One qubit and one mode with transverse coupling

With Pauli matrices X, Y, Z and an untruncated oscillator a, in units of a's quantum,
H = 0.5Z + a†a + X(a + a†).
Bound the ground energy E from below, by sums of squares and by constraints on the ground state's moments.

Bounds are rounded outwards (lower ones down, upper ones up). Gaps and percentages come from the printed numbers, unless stated otherwise.

H is real and commutes with Z(−1)^(a†a). A Ritz state with up to 12 quanta gives E ≤ −1.14794, which is S ≈ 0.648 below the uncoupled level at −0.500. Dropping the square A†A with A = X + a leaves −1 + 0.5Z, so E ≥ −1.5000, a gap of 0.54 S.

Any other squares A†A may be dropped too, if what remains acts on the qubit alone. Letting A combine a, a† and qubit operators of the same symmetry gives −1.2417, closing 73% of that gap. Further terms in A, the best pair first:
Za and Za†: −1.1754, 92% closed.

Rounded, such a certificate is H = R + Σ Qᵢⱼvᵢ†vⱼ, with Q positive semidefinite and given by its lower triangle:
v = (X, iY, a, a†, Za, Za†),
Q = [0.558; −0.282, 0.558; 0.435, −0.065, 0.467; 0.065, −0.065, 0, 0.033; −0.065, 0.435, 0.032, 0, 0.467; −0.065, 0.065, 0, −0.032, 0, 0.033].
Expanding reproduces H's terms with oscillators, here up to adjoints:
Xa: 0.435 + 0.065 + 0.435 + 0.065 = 1
a†a: 0.467 + 0.033 + 0.467 + 0.033 = 1
iYa: 0.065 − 0.065 + 0.065 − 0.065 = 0
Za†a: 2·0.032 − 2·0.032 = 0
What remains is R = −1.182, so E ≥ −1.182. This short version closes 90% of the first gap.

Allowing every A that is linear in the oscillator is the same as minimizing ⟨H⟩ over moments of degree 2 with all ⟨A†A⟩ ≥ 0, and gives −1.1754. An eigenstate also has ⟨[H, O]⟩ = 0, which that optimum violates. For example, with shares from unrounded bounds:
[H, Xa] = −1 − Xa + iYa has the mean 0.080. Imposed alone, it closes 21% of what is left.
[H, iYa] = −Z + Xa − iYa − 2(Za² + Za†a) has the mean 0.080. Imposed alone, it closes 1.0% of what is left.
A ground state has ⟨O†[H, O]⟩ ≥ 0 as well, since O cannot lower its energy. One case limits the fourth moment:
O = a²: ⟨2Xa†²a + 2a†²a²⟩ ≤ 0.

In the table O runs over the products whose commutator fits the degree, and ⟨Oᵢ†[H, Oⱼ]⟩ is a positive matrix.
constraints | moments | lower bound | gap/S | time
degree 2: squares | 7 | −1.1754 | 0.042 | 8 ms
and [H, O] | 7 | −1.1627 | 0.023 | 10 ms
and O†[H, O] | 7 | −1.1627 | 0.023 | 10 ms
degree 4: squares alone | 17 | −1.1754 | 0.042 | 20 ms
and O†[H, O] for O = a² | 17 | −1.1502 | 0.0035 | 10 ms
and [H, O] | 17 | −1.1491 | 0.0018 | 10 ms
and O†[H, O] | 17 | −1.14809 | 2.3e-4 | 30 ms
Squares of degree 4 alone gain nothing, as their quartic terms cannot cancel. The solver's residuals are bounded with the ground state's ‖aᵏψ‖ ≤ 1, which follows from taking those powers for O. Maximizing ⟨H⟩ under the last row's constraints gives E ≤ −1.14735 with no trial state.

With ⟨H⟩ held below the Ritz bound, the sixth row encloses these moments of the equal mixture of ground states:
moment | first row's optimum (uncertified) | proved
⟨Z⟩ | −0.463 | [−0.456, −0.450]
⟨Xa⟩ | −0.849 | [−0.803, −0.797]
⟨a²⟩ | 0.849 | [0.797, 0.803]
⟨a†a⟩ | 0.754 | [0.675, 0.682]